Casimir bounds for V₁₀ as a 10-site fragment of the triangular lattice

Sites 1, 4, 7, 10 are V⁴⁺ (s = 1/2); sites 2, 3, 5, 6, 8, 9 are V³⁺ (s = 1). H = Σ J Sᵢ·Sⱼ over 13 bonds (model values, cm⁻¹):
J = 60 on 1–2, 3–4, 4–5, 4–6, 5–7, 6–7, 7–8, 9–10
J = −10 on 2–3, 3–5, 5–6, 6–8, 8–9
Bound E₀, the lowest of its 11,664 energies, by splitting H into solvable pieces.

Bounds are rounded outwards (lower ones down, upper ones up). Gaps, the slack and its shares come from the printed numbers.

If H is a sum of pieces, E₀ is at least the sum of their lowest eigenvalues. S(A) sums the spins on the sites A, so S(A)² = Σ s(s+1) + 2Σ Sᵢ·Sⱼ. Two such spins of sizes a and b, coupled to c (written a ⊗ b → c), have S(A)·S(B) = [c(c+1) − a(a+1) − b(b+1)]/2. Images are under (1 10)(2 9)(3 8)(4 7)(5 6).

Minimizing each bond, E₀ ≥ −8×60×(1/2)×(1 + 1) − 5×10×1×1 = −530. That would need S₄·S(3,5,6) = −3×1 = −3, below its minimum −2.

A star is a site with some of its neighbours. A linear program shares the couplings among stars:
  60 S₄·S(3,5,6) ≥ −60×(1/2)×(3 + 1) = −120; likewise S₇·S(5,6,8)
  60 S₁·S₂ ≥ −60×(1/2)×(1 + 1) = −60; likewise S₉·S₁₀
  −10 S₂·S₃ ≥ −10×1×1 = −10; likewise S₈·S₉
  −10 S₃·S₅ ≥ −10×1×1 = −10; likewise S₆·S₈
  −10 S₅·S₆ ≥ −10×1×1 = −10
So E₀ ≥ −2×120 − 2×60 − 2×10 − 2×10 − 10 = −410. Triangles such as S(3,4,5)² gain nothing. Bicliques such as S(3,6)·S(4,5) gain nothing.

Any state's mean energy bounds E₀ from above. A collinear state with 2, 3, 5, 6, 8, 9 down satisfies every bond and gives −8×30 − 5×10 = −290. In a coupled state Sᵢ acts as gᵢS(A) (projection theorem), with g = 1 at first. Joining A to B adds the energy K times the product S(A)·S(B), where K = Σ J gᵢgⱼ over the bonds between them:
  Align S(5,6,8) to 3: g = 1/3, inner bonds −2×10×1 = −20.
  S₉ with S₁₀, 1 ⊗ 1/2 → 1/2: product (0.75 − 2 − 0.75)/2 = −1, K = 60, energy −60; g scales by (2 − 1)/0.75 = 4/3 and −1/3.
  S₁ with S₂, 1/2 ⊗ 1 → 1/2: product (0.75 − 0.75 − 2)/2 = −1, K = 60, energy −60; g scales by (0.75 − 1)/0.75 = −1/3 and 4/3.
  S(1,2) with S(9,10), 1/2 ⊗ 1/2 → 1: product (2 − 0.75 − 0.75)/2 = 0.25, K = 0, energy 0; g scales by 1/2 and 1/2.
  S(5,6,8) with S₇, 3 ⊗ 1/2 → 5/2: product (8.75 − 12 − 0.75)/2 = −2, K = 3×60×(1/3) = 60, energy −120; g scales by (12 − 2)/8.75 = 8/7 and −1/7.
  S₃ with S(5,6,7,8), 1 ⊗ 5/2 → 7/2: product (15.75 − 2 − 8.75)/2 = 2.5, K = −10×(8/21) = −80/21, energy −200/21; g scales by (2 + 2.5)/15.75 = 2/7 and 5/7.
  S(3,5,6,7,8) with S₄, 7/2 ⊗ 1/2 → 3: product (12 − 15.75 − 0.75)/2 = −2.25, K = 60×(2/7) + 2×60×(40/147) = 2440/49, energy −5490/49; g scales by (15.75 − 2.25)/12 = 9/8 and −1/8.
  S(1,2,9,10) with S(3…8), 1 ⊗ 3 → 4: product (20 − 2 − 12)/2 = 3, K = −10×(9/28)×(2/3) − 10×(15/49)×(2/3) = −205/49, energy −615/49.
So E₀ ≤ −20 − 2×60 − 120 − 200/21 − 5490/49 − 615/49 < −394.11, with S = 4.

method | certified E₀ | relative gap to −401.23
13 bonds | ≥ −530.00 | 32%
+ 40 stars | ≥ −410.00 | 2.2%
+ 4 triangles | ≥ −410.00 | 2.2%
+ 3 bicliques | ≥ −410.00 | 2.2%
+ mixtures of S(A)², S(B)², S(A)·S(B) (0.7 s) | ≥ −410.00 | 2.2%
SDP, ⟨O†O⟩ ≥ 0 for O linear in the spins (25 moments, <0.1 s) | ≥ −687.88 | 71%
SDP, O quadratic (472 moments, 0.2 s) | ≥ −401.61 | 0.095%
collinear | ≤ −290.00 | 28%
coupled | ≤ −394.11 | 1.8%
diagonalization (blocks ≤ 530, 0.1 s) | −401.24 to −401.23 | 0

Uncertified ⟨Sᵢ·Sⱼ⟩, averaged over images, in the ground state (coupled state in brackets): −0.994 (−1.000) on 1–2, 0.724 (0.628) on 2–3, −0.669 (−0.655) on 3–4, 0.967 (0.976) on 3–5, −0.664 (−0.639) on 4–5, −0.652 (−0.639) on 4–6, 1.000 (1.000) on 5–6. The last split's slack, −401.23 + 410 = 8.77, divides among its pieces by how far their means in that state (from unrounded correlations) exceed their minima:
piece | mean | minimum | share with images
−10 S₂·S₃ | −7.24 | −10 | 63%
60 S₄·S(3,5,6) | −119.06 | −120 | 21%
60 S₁·S₂ | −59.64 | −60 | 8%
−10 S₃·S₅ | −9.67 | −10 | 8%
−10 S₅·S₆ | −9.999 | −10 | <0.5%

Diagonalization finds S = 4 for the ground state. It puts other total spins, led by 3, above −391.76, so at least 9.47 cm⁻¹ higher.